A wire with eight sharp bends

A hard-walled strip of width 1 has mitred corners. Its centre line comes from infinity, turns 120° left at A, runs 2, turns 30° left at B, runs 2, turns 105° right at C, runs 2, turns 90° left at D, runs 3.5, turns 90° right at E, runs 1.5, turns 90° left at F, runs 3.5, turns 105° right at G, runs 2.5, turns 120° left at H, and goes on for ever. Bound the eigenvalues λₙ of −∇² below the continuum's edge π².

Bounds are rounded outwards (lower ones down, upper ones up). Gaps and binding energies come from the printed numbers.

A 60° sector of radius 2 fits into the outer corner at A, out to the inner corner. The first zero of J₃ is below 6.381, so λ₁ ≤ (6.381/2)² ≤ 10.18, too high to show binding.

Let the two leads start 1/4 beyond the first and last inner corners. Cut each lead off. A hard wall at the cut raises the levels. A Robin wall with the coefficient κ = √(t − ε), where t is that lead's threshold, can only lower any level that lies below the energy ε. With ε at the edge, finite elements (Lehmann–Goerisch from below, Ritz from above) bracket the count:

lead kept, in widths | Robin levels ≥ | hard levels ≤ | count | time
0 | 7.464, 7.492, 8.503, 8.698, 8.823, 9.568, 10.19 | 8.316, 8.467, 8.586, 8.740, 9.060, 9.577, 10.21 | 6 | 0.8 s
1/2 | 7.754, 7.799, 8.504, 8.706, 8.838, 9.568, 10.19 | 7.967, 8.045, 8.509, 8.721, 8.887, 9.573, 10.20 | 6 | 0.8 s
3/2 | 7.844, 7.900, 8.505, 8.711, 8.851, 9.569, 10.19 | 7.864, 7.923, 8.507, 8.715, 8.859, 9.572, 10.20 | 6 | 0.9 s

Putting ε at each level gives the lower bounds below, and trial tails that decay at the rate κ give the upper ones. Binding is the edge minus the upper bound.

n | κ | lower | upper | binding/edge | gap/binding
1 | 1.418 | 7.8528 | 7.8556 | 20.4% | 0.14%
2 | 1.397 | 7.9102 | 7.9134 | 19.8% | 0.16%
3 | 1.167 | 8.50609 | 8.50634 | 13.8% | 0.018%
4 | 1.075 | 8.7124 | 8.7135 | 11.7% | 0.095%
5 | 1.006 | 8.8534 | 8.8555 | 10.3% | 0.21%
6 | 0.5467 | 9.57035 | 9.57048 | 3.03% | 0.043%

So exactly six levels lie below the edge. By the same method, a lone bend has its lowest level in [9.8597, 9.8599] at 30°, [9.1690, 9.1702] at 90°, [8.6429, 8.6454] at 105° and [7.9131, 7.9186] at 120°. So by the upper bounds λ₁ binds 1.03 times as strongly as the sharpest bend alone. The table gives the trial probabilities (uncertified).

n | AB | BC | CD | DE | EF | FG | GH | both ends
1 | <0.1% | <0.1% | <0.1% | <0.1% | <0.1% | 3.9% | 52.1% | 44.0%
2 | 49.4% | 0.9% | 0.1% | <0.1% | <0.1% | <0.1% | <0.1% | 49.6%
3 | 0.6% | 36.6% | 52.0% | 9.9% | 0.4% | 0.1% | <0.1% | 0.4%
4 | <0.1% | 0.6% | 0.5% | 17.6% | 37.5% | 33.5% | 8.2% | 2.1%
5 | <0.1% | 0.2% | 0.1% | 7.7% | 12.5% | 40.4% | 32.3% | 6.8%
6 | 1.0% | 17.8% | 26.0% | 50.4% | 1.5% | 2.9% | 0.1% | 0.3%